Two electrons in a harmonic trap with a dimple, in one dimension

Two electrons (ħ = m = 1) move in the continuum on the whole line, in the potential v(x) = 0.5x² − 2 exp(−(x − 1)²). They have the softened Coulomb repulsion w(r) = 2/√(r² + 1). E is the lowest singlet, and E′ the lowest triplet.

Bounds, including those on v, orbital energies and Onsager's cost, are rounded outwards (lower ones down, upper ones up); a tiny safety margin can shift even round values. Gaps and the percentage recovered come from the printed numbers.

Cutting the line at ±5 with Neumann conditions can only lower E, and v ≥ 12.499 outside. With one or two electrons out there, their repulsion dropped and the rest bounded as below, the energy is at least −0.698 + 12.499 = 11.801 or 2 × 12.499 = 24.998. So a lower bound for |x| < 5 holds on the whole line, up to 11.801.

Inside the cuts, orbitals 1 to 4 have energies of at least −0.698, 0.745, 1.886, 3.008. Dropping w gives E ≥ −2 × 0.698 = −1.396.

Onsager: w is positive definite, so the two electrons with countercharges 1 and 0.8 at 0.25 and 1 have energy ≥ 0, self-terms included. In place of their repulsion, v gains w(|x − 0.25|) + 0.8w(|x − 1|), at a cost of ½(2 + 1² + 0.8²)w(0) + 0.8w(0.75) ≤ 4.921. The new levels inside the cuts give E ≥ 2 × 2.356 − 4.921 = −0.209, recovering 73% of w's effect (about 1.63).

A preliminary trial state gives E ≤ 0.24. Bazley's inequality w ≥ P[P(w + c)⁻¹P]⁻¹P − c holds for any projection P and shift c > 0. If P keeps the orbital products with energy under the cutoff 0.24 + c, all others stay at or above 0.24, and a finite matrix gives the bound. For the orbitals (1,1) alone, ⟨w⟩ ≈ 1.669 would become 1/0.4307 − 0.7 ≈ 1.622 at c = 0.7. The cutoff 0.94 keeps (1,1) and (1,2), where 1/(w + 0.7) ≈ [[0.431, −0.017], [−0.017, 0.457]]. From unrounded entries and orbital energies, H becomes [[0.231, 0.086], [0.086, 1.541]], which gives 0.225. The final trial state's main configurations in the first eight orbitals have these uncertified weights.
orbitals | energy | in that matrix's lowest state | in the final trial state
(1,1) | −2 × 0.698 = −1.396 | 0.9958 | 0.9819
(1,3) | −0.698 + 1.886 = 1.188 | left out | 0.0066
(2,2) | 2 × 0.745 = 1.490 | left out | 0.0056
(1,2) | −0.698 + 0.745 = 0.047 | 0.0042 | 0.0044
(1,4) | −0.698 + 3.008 = 2.310 | left out | 0.0008
(2,3) | 0.745 + 1.886 = 2.631 | left out | 0.0003
all others | – | under 0.0005 | 0.0004

Rayleigh–Ritz with walls at ±5 gives upper bounds, and gaps are relative to w's effect, 1.63.
c | cutoff | Neumann states | lower | upper | gap | time
0.7 | 0.94 | 2 | 0.225 | 0.271 | 2.8% | 40 ms
3 | 3.24 | 6 | 0.2362 | 0.2384 | 0.13% | 40 ms
7 | 7.24 | 20 | 0.23680 | 0.23696 | 0.0098% | 40 ms
15 | 15.24 | 69 | 0.2368428 | 0.2368511 | 0.00051% | 50 ms
At the fixed cutoff 7.24, c = 0.35 gives 0.236163, c = 3.5 gives 0.236700, c = 7 gives 0.236808 and c = 7.7 gives only the omitted states' 7.24 − 7.7 = −0.46. Altogether 0.2368428 ≤ E ≤ 0.2368511.

The same method encloses the other state.
state | bound without w (inside the cuts) | main orbitals and weight | lower | upper | minus E
lowest triplet | 0.047 | (1,2), 98% | 1.2188179 | 1.2188258 | [0.9819668, 0.9819830]

Other repulsions give:
w | E | E′ − E
0.2/√(r² + 1) | [−1.22770, −1.22769] | [1.39680, 1.39683]
0.5/√(r² + 1) | [−0.97909, −0.97908] | [1.32799, 1.32801]
1/√(r² + 1) | [−0.56839, −0.56838] | [1.21274, 1.21277]
3/√(r² + 1) | [1.01428, 1.01429] | [0.75597, 0.75599]